Free energy of the Ising model with couplings of both signs on the stacked checkerboard lattice with two types of bond

The infinite stacked checkerboard lattice has sites A and B in each cell (x,y,z). With a bare letter meaning cell 0, the bonds of type 1 are the translates of A–B, A–B(1,0,0), A–B(0,−1,0) and A–B(1,−1,0); those of type 2 are the translates of A–A(1,0,0), A–A(0,0,1), B–B(0,1,0) and B–B(0,0,1). Each site has a spin + or −, and δᵢⱼ is 1 for equal spins and 0 otherwise. The Boltzmann weight has a factor (7/8)^δᵢⱼ for each bond of type 1 and (4/3)^δᵢⱼ for each bond of type 2. Up to a shift of the energy's zero, that is H = −ΣJσᵢσⱼ with βJ₁ = −0.067 and βJ₂ = 0.144. Z sums these weights on a box of N sites with free boundaries. Bound p = lim (ln Z)/N, which is −βf per site.

Bounds are rounded outwards (lower ones down, upper ones up). Gaps and percentages come from the printed numbers.

The best product state found is uniform. By Gibbs–Bogoliubov, p is at least any state's entropy plus its mean log weight, here ln 2 + ln(7/8) + ln(4/3), so p ≥ 0.8472.

Order the sites by z, then y, then x, then letter, and write the weight as a product of one factor W per site, which depends on that site and on a few earlier ones, its shield. Summing over the last site turns its W into a number R(shield), and so on backwards, so each site multiplies Z by between min R and max R. Moving a positive factor from some sites in one W to their translates in another leaves p unchanged, and can make R more even. Each site is numbered 0, and its shield 1, 2, … is the first k of its list.
A: A(−1,0,0), B(1,−1,0), B(0,−1,0), A(0,0,−1), A(1,0,−1), B(2,−1,0), B(1,0,−1), B(0,0,−1), A(2,0,−1), B(3,−1,0), A(0,1,−1), B(1,1,−1), B(2,0,−1), B(0,1,−1)
B: A, A(−1,0,0), B(0,−1,0), B(0,0,−1), B(0,1,−1), A(0,1,−1), A(−1,1,−1), B(−1,0,0), B(0,2,−1), A(0,2,−1), A(−1,2,−1), A(1,1,−1), A(−2,1,−1), B(1,−1,0)
Shield states are listed up to reversing all spins.

With nothing moved, only the sites that interact with site 0 matter.
A: W = (7/8)^(δ₀₂ + δ₀₃) · (4/3)^(δ₀₁ + δ₀₄), so R(++++) = 49/36 + 1 = 85/36, R(+++−) = R(+−−−) = 49/48 + 4/3 = 113/48, R(++−+) = R(+−++) = 14/9 + 7/8 = 175/72, R(++−−) = R(+−+−) = 2×7/6 = 7/3, R(+−−+) = 16/9 + 49/64 = 1465/576.
B: W = (7/8)^(δ₀₁ + δ₀₂) · (4/3)^(δ₀₃ + δ₀₄), so R(++++) = 49/36 + 1 = 85/36, R(+++−) = R(++−+) = 49/48 + 4/3 = 113/48, R(++−−) = 49/64 + 16/9 = 1465/576, R(+−++) = R(+−−−) = 14/9 + 7/8 = 175/72, R(+−+−) = R(+−−+) = 2×7/6 = 7/3.
Hence 7/3 × 7/3 ≤ e^(2p) ≤ 1465/576 × 1465/576, and 0.847 ≤ p ≤ 0.934.

At k = 5, move factors from 1,3 of A to 0,2 of A; 1,4 of A to 0,5 of A; 1,3 of B to 0,3 of A; 2,3 of B to 0,2 of A and 3,4 of B to 0,5 of B.
A: W = (7/8)^(δ₀₂ + δ₀₃) · (4/3)^(δ₀₁ + δ₀₄) · (32/33)^(δ₀₂ − δ₁₃) · (29/28)^(δ₀₅ − δ₁₄) · (35/36)^δ₀₃ · (64/65)^δ₀₂, so R(+++++) = 2.299, R(++++−) = 2.289, R(+++−+) = 2.387, R(+++−−) = 2.401, R(++−++) = 2.307, R(++−+−) = 1.434 + 0.851 = 2.285, R(++−−+) = 2.288, R(++−−−) = 2.289, R(+−+++) = 2.391, R(+−++−) = 2.367, R(+−+−+) = 2.360, R(+−+−−) = 2.359, R(+−−++) = 1.778 + 0.686 = 2.464, R(+−−+−) = 2.427, R(+−−−+) = 2.329, R(+−−−−) = 2.315.
B: W = (7/8)^(δ₀₁ + δ₀₂) · (4/3)^(δ₀₃ + δ₀₄) · (36/35)^δ₁₃ · (65/64)^δ₂₃ · (23/22)^(δ₀₅ − δ₃₄), so R(+++++) = 2.421, R(++++−) = 2.405, R(+++−+) = 2.508, R(+++−−) = 1.0664 + 1.4562 ≈ 2.523, R(++−++) = 2.401, R(++−+−) = 2.415, R(++−−+) = 2.466, R(++−−−) = 2.510, R(+−+++) = 2.461, R(+−++−) = 2.430, R(+−+−+) = R(+−+−−) = 2.455, R(+−−++) = R(+−−+−) = 2.424, R(+−−−+) = 0.889 + 1.511 = 2.400, R(+−−−−) = 2.430.
Hence, rounding outwards, 2.284 × 2.399 ≤ e^(2p) ≤ 2.464 × 2.523, and 0.850 ≤ p ≤ 0.914.

Next, arbitrary moved factors are optimized for each side separately, the lower one by a local search. The upper bound is then the Markov entropy decomposition, which replaces the entropy per site by that of a site given its shield. Gaps are relative to Δ = p − 0.8473, the gain over uniformly random states, which is 0.0281 at the midpoint of the best bounds.
k | shield states | p ≥ | p ≤ | gap/Δ | time
4 | 16 | 0.849 | 0.913 | 228% | 0.04 s
5 | 32 | 0.856 | 0.900 | 157% | 0.05 s
6 | 64 | 0.860 | 0.892 | 114% | 0.06 s
7 | 128 | 0.863 | 0.888 | 89% | 0.07 s
8 | 256 | 0.868 | 0.882 | 50% | 0.1 s
10 | 1,024 | 0.869 | 0.881 | 43% | 0.2 s
12 | 4,096 | 0.8709 | 0.8795 | 31% | 2 s
14 | 16,384 | 0.8720 | 0.8788 | 24% | 25 s

Adding B(0,0,−1) for A and B(−1,0,0) for B at k = 8 divides the gap by 1.8, while adding B(1,0,−1) for A and A(−1,1,−1) for B at k = 7 removes 22% of it. The Bethe approximation, 0.8724, is not excluded by the bounds. At k = 8, the upper bound is 0.934 with nothing moved, no better with one-site factors, 0.883 with pairs, no better with triples and 0.882 with four-site factors, as with all factors.

The local distribution that attains the k = 14 upper bound has, uncertified, ⟨δᵢⱼ⟩ = 0.425 on type 1 and ⟨δᵢⱼ⟩ = 0.595 on type 2, against 0.500 and 0.500 in the product state. With the weight (4/3)^(δᵢⱼ) changed to w^(δᵢⱼ), w = 10/9 gives p ≤ 0.6736 and w = 8/5 gives p ≤ 1.1107. As p is convex in ln w, with slope 2⟨δᵢⱼ⟩ on type 2, chords to p ≥ 0.8720 prove 0.54 ≤ ⟨δᵢⱼ⟩ ≤ 0.66, averaged over bonds of type 2.